Saturation field of competing exchange on a modulated triangular lattice, J = (1, −1, 0.5, 0.6)

Spins 1/2 sit on an infinite triangular lattice with a periodic pattern of couplings. Its 2D cell has four sites (A1, A2, B1, B2), and B1(1,0) is B1 shifted by (1,0) cells. Each cell's twelve bonds form four symmetry classes:
class 1, J₁ = 1: A1–B1, A1–B2, A2–B1(1,0), A2–B2(1,1) (making chains)
class 2, J₂ = −1: B1–B2, B1–B2(0,1) (making chains)
class 3, J₃ = 0.5: A1–B1(1,0), A1–B2(1,0), A2–B1, A2–B2(0,1) (making chains)
class 4, J₄ = 0.6: A1–A2, A1–A2(0,−1) (making chains)
H = Σ J Sᵢ·Sⱼ − h Σ Sᶻᵢ counts each bond once, with ħ = 1. Bound h*, the least h at which the fully polarized state is a ground state.

Bounds are rounded outwards (lower ones down, upper ones up), and a tiny safety margin can shift even round values. Gaps come from the printed bounds.

Let p₁, p₂, p₃, p₄ average the singlet projector Π = 1/4 − S·S by class, and n average ν = 1/2 − Sᶻ. A cell's energy exceeds the polarized state's by −4p₁ + 2p₂ − 2p₃ − 1.2 p₄ + 4hn. Since 0 ≤ Πᵢⱼ ≤ νᵢ + νⱼ, and the antiferromagnetic couplings sum to 4.2 at A1 and 3 at B1, h* ≤ 4.2.

Give a magnon, or one flipped spin, the amplitudes u = 1, 1, −1, −1 on A1, A2, B1, B2 in every cell. A bond's Π is then (Δu)²/2, and by class Σ(Δu)² is 4 × 2² = 16, 0, 4 × 2² = 16 and 0. So h* ≥ (16 + 0.5 × 16)/(2 × 4) = 3.

A search for compact bound states of two, three or four magnons found none that beats one magnon.

Spread the coefficients of −4p₁ + 2p₂ − 2p₃ − 1.2 p₄ + 4hn over a cluster to make an operator W, perhaps with added terms whose weights cancel over equivalent places. If W ≥ 0, then summing its symmetry copies shows that no state lies below the polarized one, so h* ≤ h. Here is one of 12 clusters tried with tuned weights, the best trade-off of bound and simplicity in its size range:
I, a class-4 bond with four of its eight neighbours: A1, A2, B1, B1(1,0), B2, B2(1,1)
The table has the best h at which a search by Newton's method certified each, to 0.001, with the number of free weights in brackets.
cluster | sites | equal weights | tuned weights | added pair terms | added three-site terms | gap relative to 3.000 | seconds
I | 6 | 3.138 | 3.001 (2) | 3.001 (4) | 3.001 (5) | 0.033% | 0.4

At h = 3.01, number the sites of I from 1 to 6 and share out these weights evenly:
Π, class 1, total −4: −2.1 over 1–3, 2–4; −1.9 over 1–5, 2–6
Π, class 2, total 2: 2 over 3–5, 4–6
Π, class 3, total −2: −2 over 1–4, 2–3
Π, class 4, total −1.2: −1.2 over 1–2
ν, A sites, total 6.02: 6.02 over 1, 2
ν, B sites, total 6.02: 4.1 over 3, 4; 1.92 over 5, 6
With 1 to 6 flipped spins, W's lowest levels are 0.0067, 0.34, 1.3, 2.5, 6.3, 12. Interval Cholesky factorization proves W ≥ 0.0066 outside the polarized state, where it vanishes, so h* ≤ 3.01. The table's 3.001 comes from a separate certificate at that h, with the weights tuned to seven decimals.

The best upper bound is the table's entry for I with tuned weights, whose certificate isn't printed. So 3.000 ≤ h* ≤ 3.001. The two sides are only 0.001 apart.